Moment bounds for a linear bridge between formally e_g² and e_g³ ions

The cluster has five orbitals and seven electrons, with model parameters in eV:
- ions A and B: orbitals z² and x²−y² at ε = −6; U = 4, J = 0.8
- ligand L: orbital z at ε = −4; U = 4
Each atom has Σ εᵢnᵢ + U Σ nᵢ↑nᵢ↓, plus Kanamori's (U − 5J/2)nᵢnⱼ − 2J Sᵢ·Sⱼ + J(c†ᵢ↑c†ᵢ↓cⱼ↓cⱼ↑ + h.c.) for each pair of its orbitals. The hopping −t Σσ (c†ᵢσ cⱼσ + h.c.) has t = 0.8 for A(z²)–L(z) and B(z²)–L(z).

E(S) is this finite model's lowest energy with total spin S, measured from −24.4 eV, the rounded minimum without hopping. Do high-degree operators on single atoms or bilinears between atoms give the better lower bound?

Bounds are rounded outwards (lower ones down, upper ones up). Gaps and percentages come from the printed numbers.

Writing n(s) for n electrons with spin s, the interacting atoms have these lowest energies at and near their fillings:
- A and B: 1(1/2) at −6; 2(0) at −8.8; 2(1) at −10.4; 3(1/2) at −10; 4(0) at −8
- L: 0(0) at 0; 1(1/2) at −4; 2(0) at −4

Without hopping, a lowest state has 2(1) on A, 2(0) on L and 3(1/2) on B, at −10.4 − 4 − 10. With it, numerical eigenvectors give E(1/2) ≤ −1.0138 and E(3/2) ≤ −0.9489. For certified lower bounds we minimize ⟨H⟩ over symmetric moments that make ⟨X†Y⟩ positive semidefinite for X and Y in one list for the whole cluster, in a state annihilated by Σnᵢ − 7, by the total Sᶻ − S and S⁺, and by operators that lead to an impossible sector. The list always has 1, c, c† and the bilinears within each atom.

One route adds the bilinears between atoms, which gives the D, Q and G conditions. The other makes each interacting atom's density matrix positive, and adds the spin-½ parts of its cubic operators c†cc and quintic ones c†c†ccc, with adjoints, in which just one orbital, a hopping one, appears an odd number of times. For example, with A's orbitals numbered in order, the commutator of c₁↑ with that atom's energy is −6c₁↑ + 4n₁↓c₁↑ + 1.6n₂↑c₁↑ + 2.4n₂↓c₁↑ − 0.8S⁻₂c₁↓ + 0.8c†₁↓c₂↓c₂↑. Spin dressing adds Sᶻc↑ + S⁻c↓, with an ion's spin and another atom's hopping electron.

constraints | moments for each S | seconds | E(1/2) ≥ | E(3/2) ≥ | gap/|E(1/2)|
atomic density matrices | 52, 52 | 0.2 | −1.898 | −0.9490 | 87%
those + cubic | 98, 98 | 0.4 | −1.323 | −0.9490 | 30%
those + cubic + quintic | 174, 174 | 0.7 | −1.234 | −0.9490 | 22%
DQG | 91, 91 | 0.2 | −1.0939 | −0.9490 | 7.9%
DQG + atomic density matrices | 96, 96 | 0.3 | −1.0929 | −0.9490 | 7.8%
both routes | 200, 200 | 0.8 | −1.0742 | −0.9490 | 6.0%
both + spin dressing | 248, 248 | 0.9 | −1.0379 | −0.9490 | 2.4%

For the doublet, which hopping takes down to −1.01 eV, the atomic route leaves 2.7 times the gap that DQG does. The trial states put the quartet 64.9 meV above the doublet, and the table proves at least 64.8 meV. These are some uncertified optimal moments for S = 1/2, each rounded on its own, where a hop is Σσ (c†c + h.c.).

mean of | first row | with cubic | DQG | last row | trial state, symmetrized
electrons in A(z²) | 1.274 | 1.291 | 1.305 | 1.281 | 1.256
electrons in A(x²−y²) | 1.639 | 1.480 | 1.404 | 1.470 | 1.497
electrons in L(z) | 1.174 | 1.457 | 1.581 | 1.500 | 1.494
spin squared on A | 0.859 | 1.007 | 1.076 | 1.028 | 1.019
hop A(z²)–L(z) | 1.393 | 1.013 | 0.838 | 0.944 | 0.947
spin product of A and B | −0.174 | −0.459 | −0.603 | −0.560 | −0.554

Scaling every hopping changes the comparison as follows, leaving out S = 3/2 (within 1 meV throughout).

S | factor | E(S) ≤ | with cubic | gap | DQG | gap
1/2 | 0.25 | −0.1183 | −0.1930 | 63% | −0.450 | 280%
1/2 | 0.5 | −0.3446 | −0.539 | 56% | −0.589 | 71%
1/2 | 2 | −2.7419 | −3.057 | 11% | −2.7784 | 1.3%
1/2 | 4 | −6.8021 | −7.091 | 4.2% | −6.8170 | 0.22%